Certifying the spin gap of a seven-site cluster with 12 bonds in the Hubbard model

The seven sites have one orbital each, and the 12 bonds are 1–2–…–7, 1–4, 1–7, 2–5, 2–7, 3–5 and 4–7. The Hamiltonian is H = −t Σ hᵢⱼ + U Σ nᵢ↑nᵢ↓, where hᵢⱼ = Σσ (c†ᵢσ cⱼσ + h.c.) hops along a bond. Here t = 1 and U = 4, so energies are in units of t.

For eight electrons in this finite lattice model, E(S) is the lowest energy with total spin S. Which spin lies lowest, and by how much?

Bounds are rounded outwards (lower ones down, upper ones up). Gaps and percentages come from the rounded numbers.

The one-electron levels are −3.552, −1, −0.569, 0, 1, 1.527 and 2.593, so eight free electrons close a shell below a gap of 1.000. Site by site, the frontier orbitals are (0, 0.71, 0, −0.71, 0, 0, 0) at 0 and (0.50, 0, −0.50, 0, 0.50, 0, −0.50) at 1.

S | multiplets | free electrons | E(S) ≤ (numerical eigenvector)
0 | 490 | −10.24 | −2.231
1 | 588 | −9.24 | −1.954
2 | 140 | −7.15 | −0.978
3 | 7 | −3.55 | 0.448

The trial states suggest Δ = E(1) − E(0) ≈ 0.277, but a positive lower bound on Δ needs a lower bound on E(1) above −2.231. We minimize ⟨H⟩ over moments for which ⟨A†B⟩ is a positive semidefinite matrix, and verify the dual solution in interval arithmetic. The sector enters as ⟨A†Z⟩ = 0 for Z = Σnᵢ − 8 and the total Sᶻ − S and S⁺, which annihilate a multiplet's top state. Moments are averaged over the four permutations of the sites that preserve H. Rung 0 draws A and B from 1, cᵢσ, nᵢ, nᵢ↑nᵢ↓, cᵢ↑cᵢ↓ and the spins Sᵢ, and each later rung adds a family, all together with adjoints, spin-rotated images and i ↔ j.

rung | added | moments | seconds | E(0) ≥ | E(1) ≥ | Δ ≥ | Δ ≤
0 | – | 75 and 133 | 0.07 | −6.163 | −5.210 | −2.979 | 4.209
1 | nᵢ↓cᵢ↑ on the 7 sites | 102 and 187 | 0.08 | −3.365 | −2.929 | −0.698 | 1.411
2 | Sᶻᵢcⱼ↑ + S⁻ᵢcⱼ↓ on the 12 bonds | 242 and 490 | 0.3 | −2.718 | −2.396 | −0.165 | 0.764
3 | Sᶻᵢcₖ↑ + S⁻ᵢcₖ↓ on the 9 pairs i, k two bonds apart | 409 and 901 | 1.2 | −2.500 | −2.225 | 0.006 | 0.546
4 | c†ᵢσ cⱼσ′ and cᵢσ cⱼσ′ on the 12 bonds | 512 and 1166 | 1.8 | −2.490 | −2.202 | 0.029 | 0.536
5 | c†ⱼ↓cᵢ↑cᵢ↓ on the 12 bonds | 720 and 1636 | 4.2 | −2.437 | −2.145 | 0.086 | 0.483
6 | nᵢcⱼ↑ on the 12 bonds | 1023 and 2264 | 12 | −2.394 | −2.111 | 0.120 | 0.440

Rung 3 is the first to prove Δ > 0, and the last bracket is 116% as wide as the expected gap. For the other spins, rung 1 without the condition on S⁺ gives E(S) ≥ −1.724 for all S ≥ 2. So the ground state is a singlet, and these bounds put every other spin at least 0.120 higher. Here the sectors are small enough for verified Cholesky factorizations of H − E. With the numerical eigenvectors they give −2.2314 ≤ E(0) ≤ −2.2313 and −1.9549 ≤ E(1) ≤ −1.9548, so 0.2764 ≤ Δ ≤ 0.2766. The differences of each rung's two lower bounds, 0.436, 0.322, 0.275, 0.288, 0.292 and 0.283 from rung 1 on, are only estimates. At rung 5, a rotation-invariant mixture with only ⟨S²⟩ ≥ 2 has 720 moments and gives E(1) ≥ −2.356, a loss of 0.211. Keeping Sᶻ = 1 but dropping the condition on S⁺ gives −2.147, a loss of 0.002.

Some uncertified moments at rung 6, beside the symmetry-averaged trial states', are:

moment | S = 0, optimum | S = 0, trial | S = 1, optimum | S = 1, trial
⟨Sᶻ₁⟩ | 0.000 | 0.000 | 0.127 | 0.104
⟨Sᶻ₂⟩ | 0.000 | 0.000 | 0.236 | 0.264
⟨Sᶻ₅⟩ | 0.000 | 0.000 | 0.138 | 0.162
⟨Sᶻ₆⟩ | 0.000 | 0.000 | −0.002 | −0.062
⟨h₁₂⟩ | 0.706 | 0.703 | 0.688 | 0.732
⟨h₁₇⟩ | 0.870 | 1.072 | 0.648 | 0.626
⟨h₂₅⟩ | 0.461 | 0.445 | 0.476 | 0.457
⟨h₅₆⟩ | 1.014 | 1.019 | 0.972 | 1.010
electrons per orbital at −0.569 | 1.820 | 1.828 | 1.744 | 1.790
electrons per orbital at 0.000 | 1.512 | 1.858 | 1.101 | 1.000
electrons per orbital at 1.000 | 0.497 | 0.189 | 0.904 | 0.994
electrons per orbital at 1.527 | 0.247 | 0.209 | 0.301 | 0.238

For other values of U the first rungs give these lower bounds on Δ.

U | E(0) ≤ | E(1) ≤ | difference | rung 1 | rung 2 | rung 3 | rung 4 | rung 5 | rung 6
−8 | −35.204 | −29.877 | 5.327 | 3.895 | 4.122 | 4.331 | 4.430 | 4.693 | 4.866
−2 | −15.434 | −13.803 | 1.631 | 1.287 | 1.367 | 1.471 | 1.523 | 1.576 | 1.597
1 | −7.945 | −7.181 | 0.764 | 0.651 | 0.715 | 0.743 | 0.748 | 0.756 | 0.758
2 | −5.850 | −5.281 | 0.569 | 0.179 | 0.406 | 0.487 | 0.500 | 0.525 | 0.537
8 | 3.223 | 3.350 | 0.127 | −1.423 | −0.562 | −0.377 | −0.352 | −0.290 | −0.218
16 | 12.201 | 12.112 | −0.089 | −1.828 | −0.826 | −0.648 | −0.625 | −0.578 | −0.472